Casimir inequalities for a spin-(1, ½) Heisenberg strip with two sites, one triangle and two pentagons per cell

Each cell n ∈ ℤ has spins aₙ and bₙ of lengths 1 and ½ (ħ = 1), and

H = Σₙ [aₙ·bₙ + aₙ·bₙ₊₁ + aₙ·aₙ₊₂ − 2 bₙ·aₙ₊₂].

Bound the ground-state energy per cell, e, in exact rationals by adding angular momenta.

Bounds and percentage ranges are rounded outwards (lower ends down, upper ends up), but a fraction's decimal after ≈ is rounded to the nearest. The gap and percentages come from the printed bounds.

Averaged over n, let x = ⟨aₙ·bₙ⟩, y = ⟨aₙ·bₙ₊₁⟩, z = ⟨aₙ·aₙ₊₂⟩ and u = ⟨bₙ·aₙ₊₂⟩, so that e = x + y + z − 2u. A block here is two groups of spins, with one coupling inside each and one between them. The pairs in a group of total length A add up to [A(A + 1) − Σs(s + 1)]/2, and groups of lengths A ≥ B have a scalar product in [−B(A + 1), AB]. A block's lowest level is a linear inequality on the means, and a linear program combines these.

Single bonds give x ≥ −1, y ≥ −1, z ≥ −2 and u ≤ 1/2, so e ≥ −1 − 1 − 2 − 1 = −5.

Blocks of three spins:
- b₂·(a₁ + a₂) ≥ −½×(2 + 1), so x + y ≥ −3/2 (the last optimum had −2).
- a₃·(a₁ + a₅) ≥ −1×(2 + 1), so z ≥ −3/2 (was −2).
Then e = (x + y) + z − 2u ≥ −3/2 − 3/2 − 1 = −4. An optimal point is x = −1, y = −1/2, z = −3/2, u = 1/2.

Blocks of four spins:
- a₃·(a₁ + b₃ + a₅) ≥ −1×(5/2 + 1), so x + 2z ≥ −7/2 (was −4).
- a₃·(a₁ + b₄ + a₅) ≥ −1×(5/2 + 1), so y + 2z ≥ −7/2.
Then e = (3/4)(x + y) + (1/4)(x + 2z) + (1/4)(y + 2z) − 2u ≥ −9/8 − 7/8 − 7/8 − 1 = −31/8 = −3.875. An optimal point is x = −3/4, y = −3/4, z = −11/8, u = 1/2.

Blocks of five spins:
- a₃·(a₁ + b₃ + b₄ + a₅) ≥ −1×(3 + 1), so x + y + 2z ≥ −4 (was −17/4).
Then e = (1/2)(x + y) + (1/2)(x + y + 2z) − 2u ≥ −3/4 − 2 − 1 = −15/4 = −3.75. An optimal point is x = −1/2, y = −1, z = −5/4, u = 1/2. Such blocks of six gain nothing in x, y, z and u alone.

Bring in the uncoupled p = ⟨aₙ·aₙ₊₁⟩, which must cancel in the end:
- With a₁ + a₂ of length 0, 1 or 2, 4 b₂·(a₁ + a₂) + a₁·a₂ is at least 0 − 2 = −2, −4 − 1 = −5 or −6 + 1 = −5, so 4x + 4y + p ≥ −5.
- With a₁ + a₃ of length 0, 1 or 2, −a₂·(a₁ + a₃) + a₁·a₃ is at least 0 − 2 = −2, −1 − 1 = −2 or −2 + 1 = −1, so z − 2p ≥ −2.
Then e = (7/15)(x + y + 2z) + (2/15)(4x + 4y + p) + (1/15)(z − 2p) − 2u ≥ −28/15 − 2/3 − 2/15 − 1 = −11/3 ≈ −3.6667. An optimal point is x = −5/6, y = −1/2, z = −4/3, u = 1/2, p = 1/3.

All two-group blocks of up to six among nine consecutive spins (ordered a₁, b₁, a₂, …), with 16 unknowns, give e ≥ −3.5178 from 14 inequalities, a separate certificate that is not printed. The uncoupled p was picked with hindsight, by trying subsets of the means in this program's certificate.

From above, take products of blocks in which two groups at full length are coupled to their least total spin. The projection theorem gives the moments, and a bond between blocks has their product. Periods of 1, 2, 3 and 4 cells were searched.
- Single spins, repeated every four cells: point a₁, b₂, b₃, a₄ up and b₁, a₂, a₃, b₄ down. Then x = −1/2, y = (2×1/2 − 2×1/2)/4 = 0, z = −1 and u = 1/2, so e ≤ −5/2 = −2.5.
- Pairs: nothing lower was found.
- Up to four spins: nothing lower was found.

Numerically, weighted clusters of 10 spins certify e ≥ −3.371 (0.5 s for the best cluster tried), and a matrix-product state of bond dimension 32 certifies e ≤ −3.076 (1 s). The gap between the rational bounds −3.5178 (from all two-group blocks) and −5/2 is 1.02, about 33% of |e| ≈ 3.076. By the numerical bounds, the rational lower bound's own error is 14 to 44% of that gap.

The matrix-product state has x = −0.6119, y = −0.3691, z = −1.1562, u = 0.4697 and p = 0.1556 (uncertified). Its excess over −11/3, which includes its own error, is the sum of each inequality's slack times its multiplier:

inequality | slack | multiplier | product
x + y + 2z ≥ −4 | 0.7066 | 7/15 | 0.3297
4x + 4y + p ≥ −5 | 1.2316 | 2/15 | 0.1642
z − 2p ≥ −2 | 0.5326 | 1/15 | 0.0355
u ≤ 1/2 | 0.0303 | 2 | 0.0606

These products, from the rounded means, add up to 0.5900.